Moment hierarchy for a Kitaev–Heisenberg-type model on the hyperhoneycomb lattice, K = (1, 1, 1), J = 0.1

Spins 1/2 with Pauli matrices σ = (X, Y, Z) sit on the infinite hyperhoneycomb lattice (the three-coordinated net (10,3)-b). Its 3D cell has eight sites (A1 to A4, B1 to B4), and A2(0,−1,0) is A2 shifted by (0,−1,0) cells. Each cell's twelve bonds form three symmetry classes:
class 1, K₁ = 1: x-bonds A1–B1, A2–B3, A3–B2, A4–B4 (making dimers)
class 2, K₂ = 1: y-bonds A1–A2(0,−1,0), A3–A4(0,−1,0); z-bonds A1–A2, A3–A4 (making chains)
class 3, K₃ = 1: y-bonds B1–B2, B3–B4(−1,0,−1); z-bonds B1–B2(−1,0,0), B3–B4(0,0,−1) (making chains)
H = Σ K σᵞᵢσᵞⱼ + J Σ σᵢ·σⱼ counts each bond once, with J = 0.1. Here γ is the bond's own axis. Bound the ground-state energy per site, e.

Bounds and proved ranges are rounded outwards (lower ends down, upper ends up). Gaps and percentages come from the printed numbers.

Let k₁, k₂, k₃ be the means of ⟨σᵞσᵞ⟩ over each class and c₁, c₂, c₃ those of ⟨σ·σ⟩ over each class. Then e = 0.5 k₁ + 0.5 k₂ + 0.5 k₃ + 0.05 c₁ + 0.05 c₂ + 0.05 c₃. A symmetry that permutes the bonds' axes permutes X, Y and Z with them, by a rotation that includes time reversal if the permutation is odd. One bond is diagonal in Bell states, with levels −1.3, −0.9, 1.1, 1.1. Term by term, e ≥ −(3/2) × 1.3 = −1.9500.

Any state bounds e from above. These repeat a unit along the given cell vectors, perhaps with commuting or disjoint gates on top, so that interval arithmetic can evaluate them on the infinite lattice.
optimized unit | repeated by | e ≤
eight unentangled spins | (1,0,0) (0,1,0) (0,0,1) | −0.65 + 10⁻⁶
eight spins with 12 commuting gates exp(−iθSᶻSᶻ), one a bond, in local axes | (1,0,0) (0,1,0) (0,0,1) | −0.9182
one 16-site cluster | (1,1,0) (1,−1,0) (0,0,1) | −0.8879
one 16-site cluster joined by four 4-site gates | (1,1,0) (1,−1,0) (0,0,1) | −0.9479

The matrix ⟨P†Q⟩ over any list of operators is positive semidefinite in every state. A ground state averaged over symmetries keeps its energy, so entries can be equated under translations and 8 point operations, and many vanish or coincide by spin symmetries and time reversal. Optimizing over the remaining entries, or moments, is a semidefinite program, whose dual certificate is verified in interval arithmetic. Lists are centred on A1 and B1, with 1 included, and reach is the sum of an operator's sites' distances from the centre, in bonds. For example, with A1, B1, A2(0,−1,0), A2 as sites 0 to 3, the matrix's real part includes
P \ Q | X₀ | X₁ | X₂ | iZ₀Y₂ | iZ₀Y₃
X₀ | 1 | k₁ | ⟨X₀X₂⟩ | k₂ | ⟨Y₀Y₃⟩
X₁ | k₁ | 1 | ⟨X₁X₂⟩ | 0 | 0
X₂ | ⟨X₀X₂⟩ | ⟨X₁X₂⟩ | 1 | −⟨Y₀Y₃⟩ | 0
iZ₀Y₂ | k₂ | 0 | −⟨Y₀Y₃⟩ | 1 | ⟨Y₂Y₃⟩
iZ₀Y₃ | ⟨Y₀Y₃⟩ | 0 | 0 | ⟨Y₂Y₃⟩ | 1

rung | operators added (how many at each centre) | moments | e ≥ | relative gap to −0.9479 | seconds
1 | X, Y, Z to reach 1 (12+12); H's own bond strings to reach 1 (9+9) | 18 | −1.1259 | 19% | <0.1
2 | X, Y, Z to reach 2 (30+30); H's own bond strings to reach 3 (27+27) | 254 | −1.1259 | 19% | <0.1
3 | other Pauli strings on bonds to reach 3 (54+54) | 486 | −1.0708 | 13% | 0.1
4 | products of spins two steps apart to reach 2 (81+81) | 1264 | −1.0550 | 11% | 0.8
5 | three-spin products to reach 3 (243+243) | 1264 | −1.0282 | 8.5% | 0.9
6 | X, Y, Z to reach 3 (66+66); H's own bond strings to reach 5 (63+63); other Pauli strings on bonds to reach 5 (126+126) | 5437 | −1.0231 | 7.9% | 31
Three-spin products live on connected triples.

Starting from rung 5's −1.0282, each group of operators is either dropped or extended by one shell, and the extensions' gains were used to choose rung 6:
operators | e ≥ if dropped | next reach (how many) | moments | e ≥ if extended
X, Y, Z | −1.0282 | 3 (66+66) | 2687 | −1.0269
H's own bond strings | −1.0282 | 5 (63+63) | 2443 | −1.0276
other Pauli strings on bonds | −1.0282 | 5 (126+126) | 2835 | −1.0247
products of spins two steps apart | −1.0290 | not run | – | –
three-spin products | −1.0550 | not run | – | –
Dropping three-spin products costs most, 0.0268 or 33% of that rung's gap. Of the extensions that were run, that of other Pauli strings on bonds gains most, 0.0035 or 4.4% of that rung's gap. Adding other Pauli strings on bonds gained 0.0551 at first, but none of that is lost by dropping them now.

Rung 6 raises the −1.9500 found by hand to −1.0231, with a separate certificate that isn't printed. So −1.0231 ≤ e ≤ −0.9479, which is 0.2979 to 0.3731 below the unentangled state's −0.65. Diagonalizing 16 sites with periods (1,1,0) (1,−1,0) (0,0,1) gives an uncertified −1.0135. Minimizing and maximizing a mean under rung 5 and e ≤ −0.9479 bounds it too.
symmetry-averaged mean | rung 6, uncertified | best trial state | proved range
k₁ | −0.535 | −0.432 | −0.849 to −0.161
k₂ | −0.535 | −0.530 | −0.655 to −0.267
k₃ | −0.535 | −0.521 | not run
c₁ | −1.472 | −1.540 | not run
c₂ | −1.471 | −1.332 | not run
c₃ | −1.471 | −1.262 | −1.846 to 0.246

At other values of J, rung 5 and a state with commuting gates, its repeating unit and angles chosen afresh for each row, give these bounds, beside some of the rung's uncertified means:
J | e ≥ | e ≤ | relative gap | c₁ | c₂ | c₃
−0.5 | −1.1546 | −1.0382 | 11% | 0.51 | 0.51 | 0.51
−0.3 | −1.0053 | −0.9021 | 11% | 0.48 | 0.48 | 0.48
−0.1 | −0.8673 | −0.7749 | 12% | 0.42 | 0.42 | 0.42
0.3 | −1.4809 | −1.3261 | 12% | −1.52 | −1.52 | −1.52
0.5 | −1.9387 | −1.7382 | 12% | −1.53 | −1.53 | −1.53
0.9 | −2.8583 | −2.5660 | 11% | −1.53 | −1.53 | −1.53